Ground-state bootstrap of a chain of quartic oscillators

On the whole of ℝ³, with ħ = 1, H = ½(p_x² + p_y² + p_z²) + V and
  V = (x² + y² + z²) + 0.25(x⁴ + y⁴ + z⁴) + 0.25(x²y² + y²z²).
Bound the ground energy E₀ on both sides.

Bounds, including derived ones, are rounded outwards (lower ones down, upper ones up). Widths and growth factors come from the printed numbers, and keep two significant digits.

Expanded, V = 0.25x⁴ + 0.25x²y² + 0.25y⁴ + 0.25y²z² + 0.25z⁴ + x² + y² + z². The ground state is invariant under z → −z, y → −y, x → −x and (x, z) → (z, x). The partial derivatives of V are
  V_x = x³ + 0.5xy² + 2x
  V_y = 0.5x²y + y³ + 0.5yz² + 2y
  V_z = 0.5y²z + z³ + 2z
Stationarity, ⟨[H, O]⟩ = 0, gives
  O = xp_x: ⟨p_x²⟩ = ⟨x⁴⟩ + 0.5⟨x²y²⟩ + 2⟨x²⟩
  O = yp_y: ⟨p_y²⟩ = 0.5⟨x²y²⟩ + ⟨y⁴⟩ + 0.5⟨y²z²⟩ + 2⟨y²⟩
So E₀ = ⟨ε⟩, with ε = 0.75x⁴ + 0.75x²y² + 0.75y⁴ + 0.75y²z² + 0.75z⁴ + 2x² + 2y² + 2z².

Every state has ⟨O†O⟩ ≥ 0, and the ground state also has ⟨O†[H, O]⟩ ≥ 0, as O cannot lower its energy. For O = ∂_x + W, with a polynomial W, these are ⟨P⟩ ≥ 0 and ⟨N⟩ ≥ 0, where
  P = xV_x + W² − W_x, N = ½V_xx − 2WV_x + 0.5|∇W|², and likewise in the other variables.

From below:
  O = ∂_x + 1.6x: P₁ = x⁴ + 0.5x²y² + 4.56x² − 1.6
  O = ∂_y + 1.6y: P₂ = 0.5x²y² + y⁴ + 0.5y²z² + 4.56y² − 1.6
  O = ∂_z + 1.6z: P₃ = 0.5y²z² + z⁴ + 4.56z² − 1.6
  ε − 0.5P₁ − 0.5P₂ − 0.5P₃ = 0.25x⁴ + 0.25x²y² + 0.25y⁴ + 0.25y²z² + 0.25z⁴ − 0.28x² − 0.28y² − 0.28z² + 2.4
This equals 2.24 + vᵀGv, where the positive pivots of G's Gaussian elimination show that it is a sum of squares:
  v = (z², y², x², 1), G = [0.25, 0.125, 0, −0.14; 0.125, 0.25, 0.125, −0.14; 0, 0.125, 0.25, −0.14; −0.14, −0.14, −0.14, 0.16], pivots ≈ 0.25, 0.19, 0.17, 0.0032
Hence E₀ ≥ 2.24.

From above:
  O = ∂_x + 1.8x: N₄ = −3.6x⁴ − 1.8x²y² − 5.7x² + 0.25y² + 2.62
  O = ∂_y + 1.8y: N₅ = −1.8x²y² − 3.6y⁴ − 1.8y²z² + 0.25x² − 5.7y² + 0.25z² + 2.62
  O = ∂_z + 1.8z: N₆ = −1.8y²z² − 3.6z⁴ + 0.25y² − 5.7z² + 2.62
  −ε − 0.3N₄ − 0.3N₅ − 0.3N₆ = 0.33x⁴ + 0.33x²y² + 0.33y⁴ + 0.33y²z² + 0.33z⁴ − 0.365x² − 0.44y² − 0.365z² − 2.358
This equals −2.575 + vᵀGv:
  v = (z², y², x², 1), G = [0.33, 0.165, 0, −0.1825; 0.165, 0.33, 0.165, −0.22; 0, 0.165, 0.33, −0.1825; −0.1825, −0.22, −0.1825, 0.217], pivots ≈ 0.33, 0.25, 0.22, 0.0066
Hence E₀ ≤ 2.575.

Give weight 1 to x, y and z and weight 2 to each momentum. Both conditions, for all O up to a total weight, and stationarity, for products of two such O, form a semidefinite program in the moments. Its least and greatest ⟨H⟩ bound E₀, and its duals are checked exactly. The width between the bounds is relative to the zero-point energy, E₀ − min V ≈ 2.39.

constraints | free moments | lower | upper | width | seconds
⟨V⟩ with position moments only | 6 | 0 | none | — | 0.03
weight 2, without ⟨O†[H, O]⟩ ≥ 0 | 6 | 2.25 | none | — | 0.03
weight 2 (13 operators) | 6 | 2.25 | 2.57 | 0.13 | 0.05
weight 3 (32 operators) | 14 | 2.38960 | 2.3958 | 0.0026 | 0.1
weight 4 (71 operators) | 27 | 2.38986945 | 2.389896 | 1.1×10⁻⁵ | 0.3
weight 5 (140 operators) | 49 | 2.38986998 | 2.38987000 | 8.4×10⁻⁹ | 1

Trial states give E₀ ≤ 2.39027 (Hartree product) and E₀ ≤ 2.38986999 (24 oscillator states a variable). The bootstrap's upper bound passes the first at weight 4.

With constraints left out at weight 3, each bound's distance from the opposite end of the best interval, [2.38986998, 2.38986999], grows by the factor in brackets:

restriction | lower | upper
momenta appear in no product | 2.3883 (×5.8) | 2.57 (×30)
no O above weight 2 mixes three variables | 2.38960 (×1.0) | 2.3958 (×1.0)
⟨O†O⟩ only without momenta | 1.32 (×4000) | 2.57 (×30)
no O of weight 3 acts on x or z | 2.300 (×330) | 2.52 (×22)
no O of weight 3 acts on y | 2.345 (×170) | 2.452 (×10)

The same constraints bound other means. The further columns are uncertified.

mean of | certified at weight 3 | a loose optimum at weight 2, without ⟨O†[H, O]⟩ ≥ 0 | Hartree product state
x² | [0.2883, 0.2905] | 0.3180 | 0.29
y² | [0.2822, 0.2844] | 0.31 | 0.28
x²y² | [0.0799, 0.0842] | 0.098 | 0.082
x²z² | [0.0831, 0.0894] | 0.10 | 0.084
x⁴ | [0.2421, 0.2500] | 0.1011 | 0.24
p_x² | [0.8634, 0.8672] | 0.79 | 0.86

The loose optimum has ⟨x⁴⟩/⟨x²⟩² = 1.00, as if |x| took a single value, while the true ratio is in [2.86, 3.01]. O = x − 0.04x³ − 0.02xy² has zero mean, ⟨O[H, O]⟩ ≤ 0.4619 and ⟨O²⟩ ≥ 0.2655, so E₁ − E₀ ≤ 1.740 (diagonalization gives 1.721). The variance of y is at least 0.282, so the dipole sum rule makes its polarizability at least 4 × 0.282² ≥ 0.318.